The second electron miniband of a CdTe/CdMgTe superlattice with five layers in 14.3 nm

At zero in-plane momentum, an electron's envelope u(z) has H = −(d/dz) p (d/dz) + V, with p = (38.1/m) meV nm² for a relative mass m. These model layers repeat without end:

layer | material | d (nm) | V (meV) | m
1 | Cd0.7Mg0.3Te | 0.8 | 360 | 0.12
2 | CdTe | 4 | 0 | 0.1
3 | Cd0.7Mg0.3Te | 2 | 360 | 0.12
4 | CdTe | 6 | 0 | 0.1
5 | Cd0.9Mg0.1Te | 1.5 | 120 | 0.11

Enclose miniband 2 for all Bloch vectors, in meV.

All bounds are rounded outwards (lower ones down, upper ones up). Widths, gaps and percentages come from the printed bounds.

A free (Neumann) cut lets u jump, so it can only lower the levels. A hard (Dirichlet) one forces u = 0, and can only raise them. Neither leaves any dependence on the Bloch vector. Cutting all five interfaces leaves boxes with levels V + p(jπ/d)², from j = 0 if free and j = 1 if hard. Here p ≈ 317.50, 381.00, 317.50, 381.00, 346.36 and pπ²/d² ≈ 4896.2, 235.02, 783.40, 104.45, 1519.3. Rounded outwards, the free levels start 0, 0, 104 and the hard ones 105, 236, 418.

Cutting through the middles of layers 1 and 3 leaves two wells.

between layers | lowest free levels ≥ | lowest hard levels ≤
1 and 3 | 62.2, 283.0 | 132.0, 528.2
3 and 1 | 41.3, 154.6 | 53.1, 209.9

Sorted, these put miniband 2 in [62.2, 132.0] and miniband 3 above 154.6, which proves a gap between them.

Each level is certified by a count. A layer's solution with end values u and w gives ⟨H − E⟩ = a(u² + w²) − 2buw, where q = √(|E − V|/p), a = pq cot qd and b = pq/sin qd (hyperbolic if E < V). Adding these forms gives an exact Schur complement, a cyclic matrix in which neighbouring interfaces couple by −b (the last by +b if u is antiperiodic). So the levels below E number Σ ⌊qd/π⌋, over layers with E > V, plus that matrix's negative pivots (Wittrick–Williams).

By Floquet theory the bottom of miniband 2 is the second antiperiodic level. At E = 86.8, with p and q unrounded in the later columns:

layer | E − V | q | qd | a | b
1 | −273.2 | 0.9276 | 0.742 | 467.19 | 362.66
2 | 86.8 | 0.4773 | 1.909 | −64.01 | 192.79
3 | −273.2 | 0.9276 | 1.855 | 309.29 | 94.45
4 | 86.8 | 0.4773 | 2.864 | −637.81 | 663.23
5 | −33.2 | 0.3096 | 0.464 | 247.28 | 222.81

From the interface before layer 1, the diagonal is 714.47, 403.18, 245.28, −328.52, −390.53 and the corner entry 222.81. These rounded entries have pivots 714, 219, 75.6, −446, 1.3, of the same signs as the exact ones, so the count is 0 + 1 = 1 and the bottom is above 86.8.

The top of miniband 2 is the second periodic level. At E = 95.1:

layer | E − V | q | qd | a | b
1 | −264.9 | 0.9134 | 0.731 | 465.12 | 363.64
2 | 95.1 | 0.4996 | 1.998 | −86.75 | 209.19
3 | −264.9 | 0.9134 | 1.827 | 305.43 | 95.82
4 | 95.1 | 0.4996 | 2.998 | −1313.13 | 1326.86
5 | −24.9 | 0.2681 | 0.402 | 243.23 | 224.80

From the interface before layer 1, the diagonal is 708.35, 378.37, 218.68, −1007.70, −1069.90 and the corner entry −224.80. These rounded entries have pivots 708, 192, −9.6, −51.9, 536, of the same signs as the exact ones, so the count is 0 + 2 = 2 and the top is below 95.1.

Bisecting on the same count gives the levels for each choice of cut:

cut at | bottom ≥ | top ≤ | excess over the last row's width | time
every interface | 0 | 236 | 2757% | –
every barrier | 62.2 | 132.0 | 745% | 0.2 s
middle of layer 1 only | 68.2 | 118.0 | 503% | 70 ms on average
middle of layer 2 only | 86.2 | 172.9 | 950% | –
middle of layer 3 only | 83.0 | 99.1 | 95% | –
middle of layer 4 only | 53 | 162 | 1220% | –
middle of layer 5 only | 83.2 | 97.6 | 74% | –
no cut | 86.81 | 95.07 | – | 70 ms

The free cut in layer 1 loses about 19 at the bottom. Adding γu² just after it and subtracting γu² just before it changes nothing in the uncut crystal, but makes the bound 80.79 at γ = 100, 86.81 at γ = 200 and 57.70 at γ = 400 meV nm. These γ are chosen from the uncut crystal's edge state, as about half, once and twice its p(du/dz)/u ≈ 200 there.

With no cut, the bottom is also at most 86.82 and the top at least 95.06, so the width lies in [8.24, 8.26]. Miniband 1 ends in [46.56, 46.57], so the gap below lies in [40.24, 40.26]. Miniband 3 starts in [174.64, 174.65], so the gap above lies in [79.57, 79.59].